Uncertainty principles compared for a linear-plus-quadratic potential in four dimensions

A particle in four dimensions has H = −∇² + V with V = 4r² + 4r (ħ²/2m = 1). E₀ is its lowest energy with angular momentum ℓ = 2. Find which inequalities for the kinetic energy T bound E₀, and how well.

Bounds are rounded outwards (lower ones down, upper ones up). Gaps and percentages come from the rounded numbers as printed.

Writing ψ = r²Yf(r), with Y a spherical harmonic, makes f a radial function in 8 dimensions, with ∇²f = f″ + 7f′/r and weight r⁷.

The radial field r^q has divergence (q + 7)r^(q − 1), so Cauchy–Schwarz gives 4T⟨r^(2q)⟩ ≥ (q + 7)²⟨r^(q − 1)⟩². The power means ⟨r^k⟩^(1/k) grow with k.

Hardy, q = −1. T ≥ 9⟨1/r²⟩, so H ≥ U = 4r² + 4r + 9/r², and
  r²(U − 50/3) = 4r⁴ + 4r³ − 50r²/3 + 9 = (r − 9/8)²(4r² + 13r + 61/48) + (25/4)(r − 87/80)² ≥ 0
gives E₀ ≥ 50/3 > 16.666.

Coulomb, q = 0. With s = 1/⟨1/r⟩, T ≥ 49/(4s²), while ⟨r²⟩ ≥ s² and ⟨r⟩ ≥ s. So ⟨H⟩ ≥ F = 4s² + 4s + 49/(4s²), and
  s²(F − 476/25) = 4s⁴ + 4s³ − 476s²/25 + 49/4 = s(s − 6/5)²(4s + 68/5) + (196/25)(s − 5/4)² + 2s/125 ≥ 0
gives E₀ ≥ 476/25 = 19.04.

Intermediate, q = 1/2. With s = ⟨r⟩, ⟨1/√r⟩² ≥ 1/s and T ≥ 225/(16s²), while ⟨r²⟩ ≥ s² and ⟨r⟩ = s. So ⟨H⟩ ≥ F = 4s² + 4s + 225/(16s²), and
  s²(F − 101/5) = 4s⁴ + 4s³ − 101s²/5 + 225/16 = (s − 5/4)²(4s² + 14s + 31/4) + (4/5)(s − 25/16)² ≥ 0
gives E₀ ≥ 101/5 = 20.2.

Heisenberg, q = 1. With s = √⟨r²⟩, T ≥ 16/s². But ⟨r⟩ ≤ s points the wrong way for 4r, so the minimum of 4s² + 4s + 16/s², about 21.43, is not shown to be a bound. Numerically it lies above E₀.

Upper bound. The mean energy of any trial state is at least E₀. The state f = e^(−a²r²/2) has ⟨rⁿ⁺²⟩/⟨rⁿ⟩ = (n + 8)/(2a²) and ⟨r⟩ = 35√π/(32a), and kinetic energy 4a². So ⟨H⟩ = 4a² + 16/a² + 35√π/(8a), which has a minimum near a = 1.53, and a = 31/20 gives E₀ ≤ 961/100 + 6400/961 + 175√π/62 < 21.273.

So 20.200 ≤ E₀ ≤ 21.273, a gap of 5.0% of the height above the bottom of the well. Numerically (uncertified) E₀ ≈ 21.2644. On the same scale the lower bounds 16.666, 19.040 and 20.200 miss it by 22%, 10% and 5.0%, and the upper by 0.040%.